Exactly solvable pieces for the SU(4) Heisenberg model on the frustrated bilayer square lattice, J = (1, 1, 1)

SU(4) spins, each with four colours, sit on the infinite frustrated bilayer square lattice. Its 2D cell has two sites (A1, A2), and A1(1,0) is A1 shifted by (1,0) cells. Each cell's nine bonds form three symmetry classes:
class 1, J₁ = 1: A1–A1(1,0), A1–A1(0,1), A2–A2(1,0), A2–A2(0,1) (in a layer, making separate nets)
class 2, J₂ = 1: A1–A2 (rungs, making dimers)
class 3, J₃ = 1: A1–A2(1,0), A1–A2(−1,0), A1–A2(0,1), A1–A2(0,−1) (diagonals between the layers, making separate nets)
H = Σ J Pᵢⱼ counts each bond once, and Pᵢⱼ swaps two sites' colours. Bound the ground-state energy per site, e.

Decimal bounds are rounded outwards (lower ones down, upper ones up). Gaps and percentages come from the printed numbers.

Let pₖ be the mean of ⟨P⟩ over class k. The classes have 2, 1/2 and 2 bonds per site, so e = 2p₁ + (1/2)p₂ + 2p₃. An operator inequality on a small piece, averaged over its symmetry copies, constrains p₁, p₂ and p₃ in any state. Minimizing e under such constraints gives a lower bound. A piece's sites are numbered as listed. The sum C of all swaps within a set equals Σ (column − row) over the boxes of its Young diagram, which has at most four rows, and subsets' diagrams combine by the Littlewood–Richardson rule. Diagrams are given by row lengths, in the order of the C terms.

Single bonds allow −1 ≤ p₁, p₂, p₃ ≤ 1, so e ≥ −9/2, with the optimum p = (−1, −1, −1).

Stars.
(a) On the nine-arm star {A1, A2, A1(1,0), A1(−1,0), A1(0,1), A1(0,−1), A2(1,0), A2(−1,0), A2(0,1), A2(0,−1)}, P₁₂+P₁₃+P₁₄+P₁₅+P₁₆+P₁₇+P₁₈+P₁₉+P₁,₁₀ = C(1…10) − C(2…10) has minimum −3, at [3³,1] [3³] (C = −3, 0), [4,3,2,1] [4,3,2] (C = 0, 3), [4,4,1,1] [4,4,1] (C = 3, 6) and others, and next −2. Its bonds 1–3, 1–4, 1–5, 1–6 (class 1), 1–2 (class 2) and 1–7, 1–8, 1–9, 1–10 (class 3) give 4p₁ + p₂ + 4p₃ ≥ −3, which the last optimum's −9 violates.
By (a), e = (1/2)(4p₁ + p₂ + 4p₃) ≥ −3/2, now at p = (0, 0, −3/4).

Simplices gain nothing, as p = (0, 0, −3/4) still satisfies the one inequality kept for these pieces: p₁ + p₂ + p₃ ≥ −3, from equal weights on the triangle {A1, A2, A2(1,0)}.

Complete multipartite pieces.
(b) On the complete bipartite graph of 2 + 8 sites {A1, A2, A1(1,0), A1(−1,0), A1(0,1), A1(0,−1), A2(1,0), A2(−1,0), A2(0,1), A2(0,−1)}, the sum of the 16 swaps = C(1…10) − C(3…10) − C(1,2) has minimum −6, at [3,3,2,2] [3,3,2] [2] (C = −5, 0, 1) and [4,2³] [4,2,2] [2] (C = −3, 2, 1), and next −5, for example at [4,3,2,1] [4,3,1] [2] (C = 0, 4, 1). Its eight class-1 and eight class-3 bonds give 8p₁ + 8p₃ ≥ −6, which the last optimum's −6 just meets.
They gain nothing, as p = (0, 0, −3/4) still satisfies all 9 inequalities kept for these pieces. The others aren't listed here.

Pieces with weighted inner bonds.
(c) On the 6-site piece {A1, A2, A1(1,0), A1(−1,0), A1(0,1), A1(0,−1)}, 3(P₂₃+P₂₄+P₂₅+P₂₆) + P₁₂+P₁₃+P₁₄+P₁₅+P₁₆ = C(1…6) + 2C(2…6) − 3C(3…6) has minimum −9, at [2,2,1,1] [2,1³] [2,1,1] (C = −5, −5, −2), [2,2,1,1] [2,2,1] [2,2] (C = −5, −2, 0) and [3,1³] [3,1,1] [3,1] (C = −3, 0, 2), and next −7. Its bonds 1–3, 1–4, 1–5, 1–6 (class 1), 1–2 (class 2) and 2–3, 2–4, 2–5, 2–6 (class 3), counted with their weights, give 4p₁ + p₂ + 12p₃ ≥ −9, which the last optimum's −9 just meets.
They gain nothing, as p = (0, 0, −3/4) still satisfies all 98 inequalities kept for these pieces. The others aren't listed here.

Trial states give upper bounds.
A group of n sites, antisymmetrized in n colours, has P = −1 inside. Between groups of n and m sites with s colours in common, ⟨P⟩ = s/(nm).
Colour {A1, A2} with 1,2 and {A1(0,1), A2(0,1)} with 3,4, and repeat by (1,1) and (1,−1). Then p₁ = 0, p₂ = −1 and p₃ = 0, so e ≤ −1/2 = −0.5.
Colour {A1, A2, A1(0,−1), A2(0,−1)} with 1,2,3,4, and repeat by (1,1) and (1,−1). Then p₁ = (2 × (−1) + 6 × 1/4)/8 = −1/16, p₂ = −1 and p₃ = (2 × (−1) + 6 × 1/4)/8 = −1/16, so e ≤ −3/4 = −0.75.
Random colours have e = 9/8, and the second state gains 15/8 on that.

Each row keeps the pieces above it, except in the last column. Gaps run from the exact fractions above to the −3/4 of the second state, relative to that gain.
pieces added | inequalities kept for these pieces (the strongest for each left side) | e ≥ | gap | e ≥ from these and single bonds
single bonds | 6 | −4.5000 | 200% | −4.5000
stars | 19 | −1.5000 | 40% | −1.5000
simplices | 1 | −1.5000 | 40% | −4.5000
complete multipartite pieces | 9 | −1.5000 | 40% | −2.0000
pieces with weighted inner bonds | 98 | −1.5000 | 40% | −2.5000
The last column also rests on:
  12p₁ + p₂ + 4p₃ ≥ −9, from weights 3 (2–3, 2–4, 2–5, 2–6) and 1 (1–2, 1–3, 1–4, 1–5, 1–6) on the 6-site piece {A1, A2, A2(1,0), A2(−1,0), A2(0,1), A2(0,−1)}
  for complete multipartite pieces, e = (1/2)p₂ + (1/4)(8p₁ + 8p₃) ≥ −1/2 − 3/2 = −2
  for pieces with weighted inner bonds, e = (1/4)p₂ + (1/8)(4p₁ + p₂ + 12p₃) + (1/8)(12p₁ + p₂ + 4p₃) ≥ −1/4 − 9/8 − 9/8 = −5/2
Of the inequalities kept in all rows together, 122 aren't printed above, as no bound in the table needs them.

So −1.5000 ≤ e ≤ −0.7500. With e ≤ −3/4, single bonds and the lettered inequalities force p₁ ≤ 0.813; −0.938 ≤ p₃ ≤ 0.875.

Varying J₂ alone needs no new inequality. The bound is then a broken line:
J₂ | optimal p | e ≥
0 to 1 | (−3/4, 0, 0) | −3/2
1 to 2 | (0, −1, −1/2) | −1 − (1/2)J₂